Glauber dynamics of the Ising ferromagnet on the stack of kagome layers

Every site of the stack of kagome layers (each site has 4 in-plane bonds and 2 interlayer bonds) has a spin + or −. A configuration's weight has a factor 4/3 per bond with equal spins. At rate 1 each site is redrawn given the rest. Bound the generator's least nonzero decay rate Δ, for all large periodic systems whose sides are multiples of 6 cells.

All bounds and ranges are rounded outwards (lower limits down, upper ones up). The percentage width comes from the printed bounds.

Dobrushin's bound. A one-site difference between two coupled copies heals at rate 1. It spreads to a neighbour no faster than its influence, the total variation by which it changes that neighbour's law. So Δ ≥ 1 − Σ influence. Throughout, outside neighbours are treated as independent, even if shared or adjacent, which only adds cases. A site's law, as one neighbour (the partner) changes, with one row for each value of its odds:
other neighbours | odds +:− without the partner | P(+) if the partner is +, − | influence (decimals rounded up)
in-plane bond:
in-plane +++, interlayer ++ | 1024:243 | 4096/4825, 256/337 | 0.0893
in-plane +++, interlayer +− | 64:27 | 256/337, 16/25 | 1008/8425
in-plane +++, interlayer −− | 4:3 | 16/25, 1/2 | 7/50
in-plane ++−, interlayer −− | 3:4 | 1/2, 9/25 | 7/50
in-plane +−−, interlayer −− | 27:64 | 9/25, 81/337 | 1008/8425
in-plane −−−, interlayer −− | 243:1024 | 81/337, 729/4825 | 0.0893
interlayer bond:
in-plane ++++, interlayer + | 1024:243 | 4096/4825, 256/337 | 0.0893
in-plane ++++, interlayer − | 64:27 | 256/337, 16/25 | 1008/8425
in-plane +++−, interlayer − | 4:3 | 16/25, 1/2 | 7/50
in-plane ++−−, interlayer − | 3:4 | 1/2, 9/25 | 7/50
in-plane +−−−, interlayer − | 27:64 | 9/25, 81/337 | 1008/8425
in-plane −−−−, interlayer − | 243:1024 | 81/337, 729/4825 | 0.0893
Here 1 − (4·0.14 + 2·0.14) gives Δ ≥ 4/25.

Pairs. Minus the generator is a sum H of projectors hₓ = 1 − (conditional average over site x), which commute unless adjacent, so H² ≥ H + Σ{h,h′} over bonds. Also {h,h′} ≥ −c(h + h′), with c the two sites' maximal correlation given the rest. The largest distinct values:
bond | their odds without each other | joint weights | c²
in-plane | 4:3, 4:3 | [[16,9], [9,9]] | 63²/(25·18·25·18) = 49/2500
interlayer | 4:3, 4:3 | [[16,9], [9,9]] | 63²/(25·18·25·18) = 49/2500
So the largest c on each bond equals the largest influence, and this gains nothing on Dobrushin.

The coefficient of h may depend on the other sites, which h leaves alone. An exact check shows {h,h′} + ah + a′h′ ≥ 0 with these a, listed by the site's odds without its partner, for partner +, −:
interlayer bond: 1024:243 → 0.146, 0.079; 64:27 → 0.144, 0.111; 243:1024 → 0.079, 0.146; 4:3 → 0.149, 0.135; 27:64 → 0.111, 0.144; 3:4 → 0.135, 0.149
in-plane bond: 1024:243 → 0.13, 0.082; 64:27 → 0.147, 0.11; 243:1024 → 0.082, 0.13; 4:3 → 0.147, 0.136; 27:64 → 0.11, 0.147; 3:4 → 0.136, 0.147
Over its bonds, a site's a add up, for example, to 0.111 + 0.149 + 0.11 + 3·0.147 = 0.811 amid in-plane +++−, interlayer +−; 2·0.135 + 0.136 + 3·0.136 = 0.814 amid in-plane +++−, interlayer −−; 2·0.149 + 2·0.11 + 2·0.147 = 0.812 amid in-plane ++−−, interlayer ++; 0.135 + 0.135 + 2·0.136 + 2·0.136 = 0.814 amid in-plane ++−−, interlayer +−; 2·0.149 + 2·0.11 + 2·0.147 = 0.812 amid in-plane ++−−, interlayer −−; 2·0.135 + 3·0.136 + 0.136 = 0.814 amid in-plane +−−−, interlayer ++; 0.111 + 0.149 + 0.11 + 3·0.147 = 0.811 amid in-plane +−−−, interlayer +−. The largest possible sum is 0.814, so Δ ≥ 0.186.

Clusters. A semidefinite program shares the products in H² among the bonds and the connected sets of k sites, so that each set's Σb{h,h′} + Σah is ≥ 0 for every boundary. Then Δ ≥ 1 − Σa, summed over the sets that contain a site.
k | shapes | boundary cases | Δ ≥ (each a constant) | Δ ≥ (each a depends on the neighbours) | unknowns in the latter | seconds
2 | 2 | 42 | 0.159 | 0.191 | 24 | 0.03
3 | 4 | 467 | 0.159 | 0.206 | 145 | 1
Without the positive products of non-neighbours, k = 3 gives 0.205.

Upper bound. Δ ≤ ⟨H²⟩/⟨H⟩ for any test function. Take Σεₓuₓ, with u = 1, −1 on +, − and ε of one sign. With dₓ = hₓuₓ, the ratio is 1 + 2Σ_bonds Re(ε*ε′)⟨dd′⟩/Σ_sites |ε|²⟨d²⟩. Each average lies between its extremes over all boundary conditions of a surrounding patch:
patch | ⟨d²⟩ | ⟨dd′⟩ in-plane | ⟨dd′⟩ interlayer | Δ ≤
12 sites (0.03 s) | 0.765 to 0.903 | −0.12 to −0.088 | −0.119 to −0.088 | 0.416
14 sites (0.05 s) | 0.78 to 0.895 | −0.119 to −0.09 | −0.118 to −0.09 | 0.397
20 sites (3 s) | 0.805 to 0.886 | −0.116 to −0.096 | −0.116 to −0.095 | 0.353
Per cell, the last is 1 + (−12·0.096 − 6·0.095)/(3·0.886). So 0.206 ≤ Δ ≤ 0.353, a width of 42% of the upper bound.